Diffusion coefficient of an exclusion process with neighbour-dependent hopping

Each site of an infinite chain is empty (0) or holds a particle (1). Strings of adjacent sites change at these rates:
0100 ⇌ 0010: 1 both ways
0101 ⇌ 0011: 4 both ways
1100 ⇌ 1010: 10 both ways
1101 ⇌ 1011: 1 both ways
In equilibrium the sites are independent, and 0, 1 have probabilities 3/4, 1/4. Particles are conserved, so there is no gap: if nothing else is conserved, hydrodynamics predicts that a wave of small wave number k relaxes at the rate Dk². Bound the Green–Kubo coefficient D.

Bounds are rounded outwards (lower ones down, upper ones up). Percentages come from the printed bounds, and the one after “at least” is rounded down.

The density is 1/4, and the particle number's variance per site is χ = 3/16. By the Varadhan–Spohn formula, Dχ is the infimum of ΣPc(d + δG)². The sum is over the forward moves, of probability P, rate c and particle displacement d, and δG is the change in any weighted count G of local patterns. G = 0 gives Dχ ≤ (27/256) + (9/256)(4) + (9/256)(10) + (3/256) = 39/64, so D ≤ 13/4.

Upper bounds. Let N count a pattern, with * for any site. Scaling one count optimally removes b²/A, where b = ΣPc·d·δG and A = ΣPc·δG². For G = N(1*11) − N(11*1), the flux Pc, in units of 1/32768, splits by (d, δG) as (1, −1): 6615, (1, 0): 12057, (1, 1): 1161, (1, 2): 135. The best distinct gains from a pattern of up to 4 sites that contains no 0, alone or less its mirror image:
G | b | A | D ≤
N(11) | −27/128 | 63/128 | 2.768
N(1*1) | 27/128 | 369/512 | 2.921
N(111) | −27/512 | 261/2048 | 3.134
N(1*11) | −81/1024 | 1143/8192 | 3.011
N(11*1) | 81/1024 | 981/8192 | 2.972
N(1*11) − N(11*1) | −81/512 | 2079/8192 | 2.725
Together, N(1*11) − N(11*1) and N(11) have A = [[2079,648], [648,4032]]/8192 and b = (−81/512, −27/128). The weights −A⁻¹b = (33/64, 177/512) remove b·A⁻¹b, and give D ≤ 2.427.

Lower bounds. Take other reversible rates a, of either sign, on the same moves, such that forward minus backward rates in a window equal h(window less its last site) − h(window less its first). Then ΣPa·δG = 0 for every G, and Cauchy–Schwarz gives Dχ ≥ (ΣPad)²/Σ(Pa²/c).
With each rule padded to 4 sites, take a = 3 for 0100→0010, 5 for 0101→0011, 5 for 1100→1010, 7 for 1101→1011. Then h = 3[*1*] + 2[*11] − 2[1*1] + 2[11*], where brackets test a pattern. So Dχ ≥ (3/4)²/(1875/1024), and D ≥ 1.6384.
With each rule padded to 6 sites, take a = 8 for 001000→000100, 11 for 001001→000101, 11 for 101000→100100, 14 for 101001→100101, 29 for 001010→000110, 10 for 001011→000111, 32 for 101010→100110, 13 for 101011→100111, 29 for 011000→010100, 32 for 011001→010101, 10 for 111000→110100, 13 for 111001→110101, 28 for 011010→010110, 9 for 011011→010111, 9 for 111010→110110, −10 for 111011→110111. Then h = 8[**1**] + 3[**1*1] + 21[**11*] − 22[**111] − 3[*1**1] − 18[*1*1*] + 22[*1*11] + 21[*11**] − 22[*111*] − 3[1**1*] + 3[1*1**] + 22[11*1*] − 22[111**]. So Dχ ≥ (381/128)²/(24.02), and D ≥ 1.967.

Optimizing over all patterns, or all such rates, within a window:
sites | independent choices of a | D ≥ | D ≤ | seconds
2 | – | – | 2.768 | <0.01
3 | – | – | 2.768 | <0.01
4 | 2 | 1.6387 | 2.388 | <0.01
5 | – | – | 2.386 | 0.01
6 | 4 | 1.968 | 2.367 | 0.05
7 | – | – | 2.365 | 0.2
8 | 10 | 2.312 | 2.362 | 0.7
10 | 32 | 2.343 | – | 1

So 2.343 ≤ D ≤ 2.362, a width of 0.80% of the upper bound. The uncorrelated estimate G = 0 is too high by at least 37%. With the same rates at other densities (a on 8 sites, G on 7):
density | bound from G = 0 | D ≥ | D ≤
1/28 | 1.414 | 1.310 | 1.311
1/10 | 2.080 | 1.746 | 1.753
1/2 | 4.000 | 2.527 | 2.653
3/4 | 3.250 | 2.312 | 2.365